Raising a lower bound one operator at a time: 6 electrons in 5 orbitals of chlorobenzene

Chlorobenzene (C₆H₅Cl, SMILES Clc1ccccc1, with its heavy atoms numbered from the left). It lies in the yz plane. Bond lengths in Å: C3–C4, C4–C5 1.38; C3–H8 1.08. We keep 6 electrons in 5 localized RHF/6-31G orbitals, and freeze the other 52. Filled in the mean field: 1 = σ(C3–H8), 2 = py(Cl), 3 = πx(C3–C4–C5). Empty: 4 = πx*(C3–C4–C5), 5 = σ*(C3–H8).

Let a_p and b_p remove an up and a down electron from orbital p, and E_pq = a_p†a_q + b_p†b_q. Then H = Σ h_pq E_pq + ½ Σ (pq|rs) (E_pq E_rs − δ_qr E_ps) is defined by these rounded integrals, with h_pq = h_qp and (pq|rs) = (qp|rs) = (rs|pq). Any others are set to zero. That can drop small repulsion integrals, apart from their mean field, which we add to h. With that and the rounding, this H is only a model of the active space. Energies are in millihartree.
h11 = −2346, h22 = −1671, h33 = −1646, h44 = −1318, h55 = −1425, h12 = −8, h15 = −112, h25 = 4, h34 = −11
(11|11) = 694, (11|22) = 194, (11|33) = 286, (11|44) = 303, (11|55) = 649, (22|22) = 528, (22|33) = 143, (22|44) = 145, (22|55) = 190, (33|33) = 387, (33|44) = 402, (33|55) = 285, (44|44) = 436, (44|55) = 302, (55|55) = 656
(13|13) = 9, (14|14) = 12, (15|15) = 160, (34|34) = 97, (35|35) = 6, (45|45) = 9
(11|12) = −5, (11|15) = 7, (11|25) = −5, (11|34) = 26, (22|15) = 4, (22|25) = 4, (22|34) = 13, (33|15) = 52, (33|34) = −59, (44|12) = −2, (44|15) = 59, (44|34) = −66, (55|12) = −4, (55|15) = −9, (55|25) = −5, (55|34) = 26
(12|15) = −2, (13|14) = 10, (13|35) = 6, (13|45) = 7, (14|35) = 7, (14|45) = 9, (15|25) = −2, (15|34) = 13, (35|45) = 7

E₀ is the lowest energy of this finite-basis H for N↑ = 3 up and N↓ = 3 down electrons. Write u_p = a_p†a_p and d_p = b_p†b_p for the occupations. ⟨H⟩ is linear in the moments, the expectation values of normal-ordered products, which make up the reduced density matrices (RDMs). As H is real, we can take the state to be real, so that a product and its adjoint have the same moment. We also average every state over exchanging up and down, so that ⟨d1⟩ = ⟨u1⟩ and so on. Minimizing ⟨H⟩ over all values of the moments that meet a chosen set of necessary conditions is a semidefinite program, and gives a lower bound (the variational 2-RDM method, or bootstrap).

The N-representability conditions that we impose are:
- Sum rules: ⟨(N↑ − 3)X⟩ = ⟨(N↓ − 3)X⟩ = 0, where X is 1, a_p†a_q or b_p†b_q.
- Box bounds: a product of occupations has a moment between 0 and 1, and any other moment is within ±0.5.
- ⟨A†A⟩ ≥ 0 for each single operator A that is a product of one or two creators or annihilators.
- The square O†O has ⟨O†O⟩ ≥ 0 for every real combination O of the operators in a chosen basis, so that their moment matrix ⟨A†B⟩ is positive semidefinite. It has a block for each way of changing N↑ and N↓, up to exchanging them: a†a (with b†b and 1), a†b, aa, ba, a†a†, a†b†, a and a†. Complete blocks give the P (pair), Q (hole pair) and G (particle–hole) conditions.

This H is small enough to diagonalize, so we do that first. To make a trial state, we take the main kets of the exact lowest state, and optimize and round their amplitudes. This trial state, which we don't normalize, gives an upper bound. In its kets, pq creates the singlet pair a_p†b_q† + a_q†b_p†, and pp creates a_p†b_p†.
ψ = 100|11 22 33⟩ − 12|11 22 44⟩ − 9|22 33 55⟩ + |13 22 45⟩ + |22 44 55⟩
Its energy is U ≈ −7269.472, and its correlation energy, counted from its first ket, is 26. The orbitals hold 1.98, 2.00, 1.97, 0.03 and 0.02 electrons. By the gap we mean U minus the lower bound, and by a gain or loss a rise or fall of the lower bound. We also solve with complete blocks beforehand, and use that bound and E₀ to judge our progress and decide when to stop.

We start from the 108 operators that come nearest to annihilating ψ, and add 4 by a quick search that, after each solve, takes the candidate with the highest estimated gain per operator. That gives this basis:
Block a†a: all but the constant, u1, u2, u3, a4†a2, a5†a1, a5†a2, a5†a3, d1, d2, d3, b4†b1, b4†b2, b4†b3, b5†b1, b5†b2 and b5†b3
Block a†b: all but a4†b1, a4†b2, a4†b3, a5†b1, a5†b2 and a5†b3
Block aa: all but a2a1, a3a1 and a3a2
Block ba: all but b2a1, b3a1, b1a2, b2a2, b3a2, b1a3, b2a3 and b3a3
Block a†a†: all but a3†a5† and a4†a5†
Block a†b†: all but a4†b4†, a4†b5† and a5†b4†
Block a: a4, a5
Block a†: a1†, a2†, a3†
The bound is then −7277.65.

At each step we look for single operators or small groups that would rule out the current minimizer, and shortlist them, mainly by cheap estimates that use ψ. We try each candidate by solving again, and keep the one that raises the bound most per operator. Those that we show or work through are picked afterwards: the winner, and a sample that favours large gains and violations. Choices are made before rounding, and ties or very near ties are broken arbitrarily. Gains, losses and computed bounds follow from the rounded gaps, so a very small gain or loss shows as zero. Moments, matrix entries, weights and other diagnostics are each rounded from unrounded values, so they can disagree in the last digits, or show as zero when small. Numbers are computed in floating point unless they are called proved. Proved bounds are rounded outwards, and the windows between them come from the printed numbers, as do percentages. By the minimizer we mean the optimal moments, taken near their analytic centre if they aren't unique.

The dual solution is a certificate: it writes ⟨H⟩ as the bound plus nonnegative terms, such as weighted squares. A term's slack is its value in ψ, so the slacks add up to the gap and show where the bound, or ψ, falls short. In a tight certificate, an operator's square can therefore have a large weight only if the operator nearly annihilates ψ. A certificate's split into squares isn't unique, so squares that we quote in different places can come from different splits. In tables, O combines the new operators, and perhaps some already in the basis, so that its square has a negative average at the minimizer.

Step 1. The gap is 8.18. We try 29 candidates, and show 10.
Terms with most slack, taking at most one from each block: the square of b3†b4 + 0.37 b1†b5 + 0.25 u5 + 0.19 a1†a5 + … with weight 448 has 2.2; the square of a1†b4 − 0.88 a1†b3 − 0.13 a2†b3 − 0.12 a3†b5 + … with weight 148 has 1.0; the square of a1†b1† − 0.48 a1†b5† − 0.48 a5†b1† + 0.39 a3†b3† + … with weight 203 has 0.6.
The off-diagonal moments that lower the minimizer's energy most, relative to ψ, are ⟨a1†b1†b5a5⟩ = −0.110 (−0.089 in ψ; coefficient 320 in ⟨H⟩, counting every term with this moment), ⟨a1†b3†b4a5⟩ = −0.09 (−0.01 in ψ; coefficient 52 in ⟨H⟩), ⟨a3†b3†b4a4⟩ = −0.131 (−0.118 in ψ; coefficient 194 in ⟨H⟩) and ⟨d1a3†a4⟩ = −0.019 (0.000 in ψ; coefficient 104 in ⟨H⟩).
add | O | ⟨O†O⟩ | in ψ | gain
u1 | b3†b4 + 0.5 b1†b5 + 0.3 a1†a5 + 0.19 a4†a3 + 0.02 u1 | −0.00042 | 0.0083 | 0.11
a5†a1 | b1†b5 + 0.9 b3†b4 + 0.2 a4†a3 + 0.2 a5†a1 | −0.033 | 0.017 | 2.66
a5†a1, b4†b3, b5†b1 | a1†a5 + a3†a4 + 0.2 b4†b3 + 0.2 b5†b1 + 0.03 a5†a1 | −0.038 | 0.016 | 3.12
b4†b3 | a3†a4 + b3†b4 + 0.13 a4†a3 + 0.13 b4†b3 | −0.0049 | 0.00040 | 0.55
a4†b3 | a3†b4 − 0.1 a4†b3 | −0.012 | 0.0005 | 3.20
a5†b1 | a1†b5 + a3†b4 − 0.2 a5†b1 | −0.012 | 0.027 | 0.57
a5†b3 | a1†b4 − 0.4 a1†b3 − 0.1 a5†b3 | −0.0063 | 0.0093 | 0.93
b3a1 | b4a5 + 0.6 b5a4 + 0.1 b3a1 | −0.0083 | 0.0073 | 0.39
b3a3 | b4a4 + 0.1 b3a3 | −0.012 | 0.0004 | 0.96
a4†b4† | a3†b3† + 0.1 a4†b4† | −0.012 | 0.0004 | 1.69
We keep a4†b3, which moves an electron from πx(C3–C4–C5) to πx*(C3–C4–C5) and flips its spin. To see why a3†b4 and a4†b3 go together, note that a3†b4|11 22 44⟩ = −a4†b3|11 22 33⟩. These kets have amplitudes −12 and 100 in ψ, so they cancel in a3†b4 − 0.12 a4†b3. Its square averages to 0.00010 in ψ, against 0.014 for a3†b4 alone. The new certificate has a4†b3 in the square of a3†b4 + 0.4 a4†b4 + 0.31 a3†b3 − 0.12 a4†b3 + …, with weight 542, and its cross terms with a4†b3 supply 135 of the coefficient 194 of ⟨a3†b3†b4a4⟩ in ⟨H⟩.

Step 2. The gap is 4.98. We try 24 candidates, and show 10.
(a) The minimizer has ⟨a1†b3†b4a5⟩ = −0.09 (−0.01 in ψ; coefficient 52 in ⟨H⟩). For A = a1†b4 and B = a5†b3,
⟨A†A⟩ = ⟨u4⟩ − ⟨u1d4⟩ = 0.0017
⟨A†B⟩ = −⟨a1†b3†b4a5⟩ = 0.086, ⟨B†B⟩ = ⟨u3⟩ − ⟨u3d5⟩ = 0.98
So O = A − 0.1B has ⟨O†O⟩ = −0.0057, against 0.0080 in ψ.
Adding a5†b3 gains 0.36.
(b) The minimizer has ⟨a1†b3†b4a5⟩ = −0.09 (−0.01 in ψ; coefficient 52 in ⟨H⟩). For A = b1†b5, B = b3†b4, C = a4†a3 and D = a5†a1,
⟨A†A⟩ = ⟨u5⟩ − ⟨u1u5⟩ = 0.010
⟨A†B⟩ = −⟨a1†a4†a5a3⟩ = 0.009, ⟨B†B⟩ = ⟨u4⟩ − ⟨u3u4⟩ = 0.016
⟨A†C⟩ = ⟨a1†b3†b4a5⟩ = −0.086, ⟨B†C⟩ = ⟨a3†b3†b4a4⟩ = −0.120, ⟨C†C⟩ = ⟨u3⟩ − ⟨u3u4⟩ = 0.98
⟨A†D⟩ = ⟨a1†b1†b5a5⟩ = −0.101, ⟨B†D⟩ = ⟨a1†b3†b4a5⟩ = −0.086, ⟨C†D⟩ = −⟨a1†a4†a5a3⟩ = 0.01, ⟨D†D⟩ = ⟨u1⟩ − ⟨u1u5⟩ = 0.99
So O = A + 0.9B + 0.2C + 0.2D has ⟨O†O⟩ = −0.030, against 0.017 in ψ.
Adding a5†a1 gains 2.00.
(c) The minimizer has ⟨a1†b3†b4a5⟩ = −0.086 (−0.01 in ψ; coefficient 52 in ⟨H⟩), ⟨u1d3⟩ = 0.97 and ⟨u4d5⟩ = 0.0020. For O = b4a5 + 0.1 b3a1,
⟨O†O⟩ = ⟨u4d5⟩ + 0.01⟨u1d3⟩ + 0.2⟨a1†b3†b4a5⟩ = 0.0020 + 0.0097 − 0.0172 = −0.0055, against 0.0081 in ψ.
Adding b3a1 gains 0.38.
Gains from other candidates: b4†b3 → 0.07; b4†b3 and b5†b1 → 2.37; b5†b1 → 0.17; a4†b1 → 0.38; a4†b1 and a5†b3 → 0.69; b1a3 → 0.38; a4†b5† → 0.38.
We keep a5†a1, which moves an electron from σ(C3–H8) to σ*(C3–H8). Note that b1†b5|22 33 55⟩ = a5†a1|11 22 33⟩. These kets have amplitudes −9 and 100 in ψ, so they cancel in b1†b5 + 0.09 a5†a1. Its square averages to 0.00010 in ψ, against 0.0081 for b1†b5 alone. The new certificate has a5†a1 in the square of b1†b5 + 0.38 b3†b4 + 0.2 a2†a1 + 0.1 a5†a1 + …, with weight 265, and its cross terms with a5†a1 supply 51 of the coefficient 320 of ⟨a1†b1†b5a5⟩ in ⟨H⟩.

Step 3. The gap is 2.979. We try 25 candidates, and show 7.
(a) The minimizer has ⟨a1†b1†b4a4⟩ = −0.04 (0.00 in ψ; coefficient 24 in ⟨H⟩) and ⟨a3†b3†b5a5⟩ = −0.06 (0.00 in ψ; coefficient 12 in ⟨H⟩). For A = a3†b3†, B = a1†b1†, C = a4†b4† and D = a5†b5†,
⟨A†A⟩ = 1 − 2⟨u3⟩ + ⟨u3d3⟩ = 0.0168
⟨A†B⟩ = ⟨a1†b1†b3a3⟩ = 0.0041, ⟨B†B⟩ = 1 − 2⟨u1⟩ + ⟨u1d1⟩ = 0.009
⟨A†C⟩ = ⟨a3†b3†b4a4⟩ = −0.127, ⟨B†C⟩ = ⟨a1†b1†b4a4⟩ = −0.037, ⟨C†C⟩ = 1 − 2⟨u4⟩ + ⟨u4d4⟩ = 0.98
⟨A†D⟩ = ⟨a3†b3†b5a5⟩ = −0.057, ⟨B†D⟩ = ⟨a1†b1†b5a5⟩ = −0.093, ⟨C†D⟩ = ⟨a4†b4†b5a5⟩ = 0.00, ⟨D†D⟩ = 1 − 2⟨u5⟩ + ⟨u5d5⟩ = 0.99
So O = A + 0.9B + 0.2C + 0.1D has ⟨O†O⟩ = −0.012, against 0.0067 in ψ.
Adding a4†b4† gains 0.554.
(b) The minimizer has ⟨a1†b4†b5a4⟩ = −0.0019 (0.0000 in ψ; coefficient 36 in ⟨H⟩) and ⟨u4d4⟩ = 0.0164 (0.0142 in ψ). For A = a1†b5, B = a4†b4 and C = a5†b1,
⟨A†A⟩ = ⟨u5⟩ − ⟨u1d5⟩ = 0.0089
⟨A†B⟩ = −⟨a1†b4†b5a4⟩ = 0.0019, ⟨B†B⟩ = ⟨u4⟩ − ⟨u4d4⟩ = 0.0005
⟨A†C⟩ = −⟨a1†b1†b5a5⟩ = 0.093, ⟨B†C⟩ = −⟨a1†b4†b5a4⟩ = 0.002, ⟨C†C⟩ = ⟨u1⟩ − ⟨u1d5⟩ = 0.99
So O = A − 0.9B − 0.1C has ⟨O†O⟩ = −0.0025, against 0.00036 in ψ.
Adding a5†b1 gains 0.376.
Gains from other candidates: a5†a3 → 0.309; a5†a3, b4†b1 and b5†b3 → 0.716; b4†b3 → 0.369; b5†b1 → 0.402; b3a3 → 0.433.
We keep a4†b4†, which puts a pair into πx*(C3–C4–C5). Note that a3†b3†|11 22 44⟩ = a4†b4†|11 22 33⟩. These kets have amplitudes −12 and 100 in ψ, so they cancel in a3†b3† + 0.12 a4†b4†. Its square averages to less than 0.00001 in ψ, against 0.014 for a3†b3† alone. The new certificate has a4†b4† in the square of a3†b3† − 0.85 a3†b4† − 0.85 a4†b3† + 0.66 a1†b1† + 0.13 a4†b4† + …, with weight 100, and its cross terms with a4†b4† supply 17 of the coefficient 24 of ⟨a1†b1†b4a4⟩ in ⟨H⟩.

Step 4. The gap is 2.425. We try 23 candidates, and show 8.
Slack in each block or other part of the certificate, leaving out any that rounds to zero: a†a 1.62, a†b 0.37, ba 0.14, a†a† 0.08, a†b† 0.22.
(a) The minimizer has ⟨a1†a3†a5a4⟩ = 0.05 (0.00 in ψ; coefficient −24 in ⟨H⟩). For A = b1†b5, B = a5†a1 and C = b4†b3,
⟨A†A⟩ = ⟨u5⟩ − ⟨u1u5⟩ = 0.0092
⟨A†B⟩ = ⟨a1†b1†b5a5⟩ = −0.094, ⟨B†B⟩ = ⟨u1⟩ − ⟨u1u5⟩ = 0.99
⟨A†C⟩ = −⟨a1†a3†a5a4⟩ = −0.047, ⟨B†C⟩ = ⟨a1†b4†b3a5⟩ = 0.00, ⟨C†C⟩ = ⟨u3⟩ − ⟨u3u4⟩ = 0.98
So O = A + 0.1B + 0.05C has ⟨O†O⟩ = −0.0020, against 0.0027 in ψ.
Adding b4†b3 gains 0.448.
(b) The minimizer has ⟨a1†b3†b5a4⟩ = −0.042 (−0.010 in ψ; coefficient 28 in ⟨H⟩). For A = a1†b5, B = a3†b4, C = a4†b3 and D = a5†b1,
⟨A†A⟩ = ⟨u5⟩ − ⟨u1d5⟩ = 0.0092
⟨A†B⟩ = −⟨a1†b4†b5a3⟩ = 0.0036, ⟨B†B⟩ = ⟨u4⟩ − ⟨u3d4⟩ = 0.0155
⟨A†C⟩ = −⟨a1†b3†b5a4⟩ = 0.042, ⟨B†C⟩ = −⟨a3†b3†b4a4⟩ = 0.122, ⟨C†C⟩ = ⟨u3⟩ − ⟨u3d4⟩ = 0.98
⟨A†D⟩ = −⟨a1†b1†b5a5⟩ = 0.094, ⟨B†D⟩ = −⟨a1†b3†b5a4⟩ = 0.042, ⟨C†D⟩ = −⟨a1†b4†b5a3⟩ = 0.00, ⟨D†D⟩ = ⟨u1⟩ − ⟨u1d5⟩ = 0.99
So O = A + B − 0.2C − 0.1D has ⟨O†O⟩ = −0.012, against 0.0049 in ψ.
Adding a5†b1 gains 0.671.
Gains from other candidates: a5†a3 → 0.120; b4†b1 → 0.379; b5†b1 → 0.486; b5†b3 → 0.115; b3a3 → 0.228; a5†b4† → 0.003.
We keep a5†b1, which moves an electron from σ(C3–H8) to σ*(C3–H8) and flips its spin. Note that a1†b5|22 33 55⟩ = −a5†b1|11 22 33⟩. These kets have amplitudes −9 and 100 in ψ, so they cancel in a1†b5 − 0.09 a5†b1. Its square averages to 0.00010 in ψ, against 0.0081 for a1†b5 alone. The new certificate has a5†b1 in the square of a3†b4 + 0.97 a1†b5 − 0.35 a5†b5 − 0.11 a5†b1 + …, with weight 74, and its cross terms with a5†b1 supply 16 of the coefficient 28 of ⟨a1†b3†b5a4⟩ in ⟨H⟩.

Step 5. The gap is 1.754. We try 21 candidates, and show 6.
Terms with most slack: the square of a3†a5 + 0.81 a1†a3 + 0.79 b1†b3 − 0.67 a4†a5 + … with weight 26 has 0.62.
add | O | ⟨O†O⟩ | in ψ | gain
a5†a3 | a1†a4 + 0.7 a3†a5 − 0.6 b3†b5 − 0.4 b1†b4 − 0.07 a5†a3 − 0.05 a4†a1 | −0.0012 | 0.0065 | 0.051
b4†b1 | a3†a5 − b3†b5 − 0.07 a4†a1 + 0.07 b4†b1 | −0.0035 | 0.0072 | 0.129
b4†b3 | a3†a4 + b1†b5 + 0.2 b4†b3 + 0.1 a5†a1 | −0.015 | 0.0066 | 0.546
b5†b1 | a1†a5 + b3†b4 + 0.2 a4†a3 + 0.1 b5†b1 | −0.015 | 0.0066 | 0.573
b5†b3 | a3†a5 − 0.9 b1†b4 + 0.07 b5†b3 − 0.06 a4†a1 | −0.0025 | 0.0087 | 0.122
b3a3 | b4a4 + b5a5 + 0.14 b3a3 + 0.1 b1a1 | −0.0067 | 0.00050 | 0.186
We keep b5†b1, which moves an electron from σ(C3–H8) to σ*(C3–H8). Note that a1†a5|22 33 55⟩ = b5†b1|11 22 33⟩. These kets have amplitudes −9 and 100 in ψ, so they cancel in a1†a5 + 0.09 b5†b1. Its square averages to 0.00010 in ψ, against 0.0081 for a1†a5 alone. The new certificate has b5†b1 in the square of a1†a5 + 0.69 a2†a1 + 0.58 b1†b5 + 0.21 b3†b4 + 0.09 b5†b1 + …, with weight 256, and its cross terms with b5†b1 supply −9.2 of the coefficient −24 of ⟨a1†a3†a5a4⟩ in ⟨H⟩.

Step 6. The gap is 1.181. We try 27 candidates, and show 8.
(a) The minimizer has ⟨a3†b3†b5a5⟩ = −0.022 (0.000 in ψ; coefficient 12 in ⟨H⟩) and ⟨u1u4⟩ = 0.0153 (0.0142 in ψ). For A = b1†b4, B = b3†b5 and C = a5†a3,
⟨A†A⟩ = ⟨u4⟩ − ⟨u1u4⟩ = 0.00061
⟨A†B⟩ = −⟨a1†a5†a4a3⟩ = 0, ⟨B†B⟩ = ⟨u5⟩ − ⟨u3u5⟩ = 0.00061
⟨A†C⟩ = ⟨a1†b3†b5a4⟩ = −0.021, ⟨B†C⟩ = ⟨a3†b3†b5a5⟩ = −0.022, ⟨C†C⟩ = ⟨u3⟩ − ⟨u3u5⟩ = 0.98
So O = A + B + 0.04C has ⟨O†O⟩ = −0.00065, against 0.0012 in ψ.
Adding a5†a3 gains 0.054.
(b) The minimizer has ⟨a3†b3†b5a5⟩ = −0.022 (0.000 in ψ; coefficient 12 in ⟨H⟩), ⟨a1†b1†b4a4⟩ = −0.010 (0.000 in ψ; coefficient 24 in ⟨H⟩), ⟨u1d1⟩ = 0.99, ⟨u3d3⟩ = 0.98, ⟨u4d4⟩ = 0.0150, ⟨u5d5⟩ = 0.0080, ⟨a1†b1†b3a3⟩ = 0.00, ⟨a1†b1†b5a5⟩ = −0.089, ⟨a3†b3†b4a4⟩ = −0.123 and ⟨a4†b4†b5a5⟩ = 0.0003. For O = b4a4 + b5a5 + 0.15 b3a3 + 0.1 b1a1,
⟨O†O⟩ = ⟨u4d4⟩ + ⟨u5d5⟩ + 0.0225⟨u3d3⟩ + 0.01⟨u1d1⟩ + 2⟨a4†b4†b5a5⟩ + 0.3⟨a3†b3†b4a4⟩ + 0.2⟨a1†b1†b4a4⟩ + 0.3⟨a3†b3†b5a5⟩ + 0.2⟨a1†b1†b5a5⟩ + 0.03⟨a1†b1†b3a3⟩ = 0.0550 (diagonal) − 0.0627 (cross terms) = −0.0077, against 0.0010 in ψ.
Adding b3a3 gains 0.232.
Gains from other candidates: d1 and d3 → 0.221; a4†b1 → 0.002; a4†b1 and a5†b3 → 0.060; a4†b5† → 0.013; a4†b5† and a5†b4† → 0.068; a5†b4† → 0.013.
We keep b3a3, which takes a pair from πx(C3–C4–C5). The new certificate has b3a3 in the square of b4a4 − 0.34 b4a3 − 0.34 b3a4 + 0.13 b3a3 + …, with weight 231, and its cross terms with b3a3 supply 58 of the coefficient 194 of ⟨a3†b3†b4a4⟩ in ⟨H⟩.

With 6 operators added, the bound is −7270.421 and the gap is 0.949. We stop here, because little is left to gain in this way.

Gains from completing one block: a†a → 0.141; a†b → 0.015; aa → 0.000; ba → 0.030; a†a† → 0.000; a†b† → 0.025.
Completing every block, which gives all of P, Q and G, would leave a gap of 0.808. Adding the T1 and T2 conditions as well, ⟨O†O + OO†⟩ ≥ 0 for every cubic O, would leave 0.116.

Call an orbital full if it holds over 1.5 electrons in ψ, empty if under 0.5, and otherwise half-full. This is what the bound loses when a whole class of operators is taken out of the basis, leaving aside the constant and any linear operators:
takes electrons from | puts them into | operators | loss
full | full | 21 | 0.257
empty | full | 18 | 51.8
full | empty | 6 | 51.5
empty | empty | 12 | 0.447
empty, full | – | 18 | 0.079
empty, empty | – | 5 | 5.83
full, full | – | 2 | 5.65
– | full, full | 12 | 6.11
– | empty, full | 17 | 0.117
– | empty, empty | 2 | 5.89

A cheaper search takes the candidate with the highest score per operator at each step, without trying the others. Let −v be the lowest eigenvalue that the candidate's block would have at the minimizer, and s the average in ψ of that eigenvector's square. From the same start, each score picks up to 6 operators, and stops sooner if it finds no candidate that fits. These are its picks, and the gap after each:
By the violation v: a5†a1 → 5.52; a4†b3 → 2.979; b3a3 → 2.546; a5†b1 → 1.914; b5†b1 → 1.321; a4†b4† → 0.949.
By the relative violation v/(v + s): a4†b4† → 6.49; b3a3 → 5.12; a5†a1 → 2.966; b5†b1 → 2.594; a4†b3 → 1.761; a5†b1 → 0.949.
By their product v²/(v + s): a4†b4† → 6.49; a5†a1 → 4.13; b3a3 → 2.966; a4†b3 and a5†b1 → 1.568; b5†b1 → 0.949.
The search above left 0.949 after 6 operators.

The sum-of-squares certificate for the conditions that we chose, rounded to rational numbers and verified in exact arithmetic, proves E₀ ≥ −7270.422. These are some of its main squares:
weight | operator | slack
479 | a1†b5 + 0.11 a2†b2 − 0.09 a5†b1 − 0.03 a4†b4 + … | 0.06
401 | b1†b5 + 0.41 a1†a5 + 0.21 b3†b4 + 0.09 a5†a1 + … | 0.08
297 | a1†b1† − 0.15 a2†b5† − 0.15 a5†b2† + 0.09 a5†b5† + … | 0.06
265 | a1†a5 − 0.17 a3†a4 + 0.13 b2†b1 − 0.1 a2†a1 + … | 0.03
230 | b4a4 − 0.35 b4a3 − 0.35 b3a4 + 0.13 b3a3 + … | 0.06
182 | b3†b4 + 0.12 a4†a3 − 0.04 a2†a1 + … | 0.03
Since a1†b5 puts an electron into the nearly full σ(C3–H8), it nearly annihilates ψ, and its square averages to only 0.0081 there.

With the trial state, we have proved −7270.422 ≤ E₀ ≤ −7269.472, a window of 0.950, or 3.7% of ψ's correlation energy. Our earlier diagonalization gave E₀ ≈ −7269.589, so the lower bound is off by 0.833 and the upper by 0.117.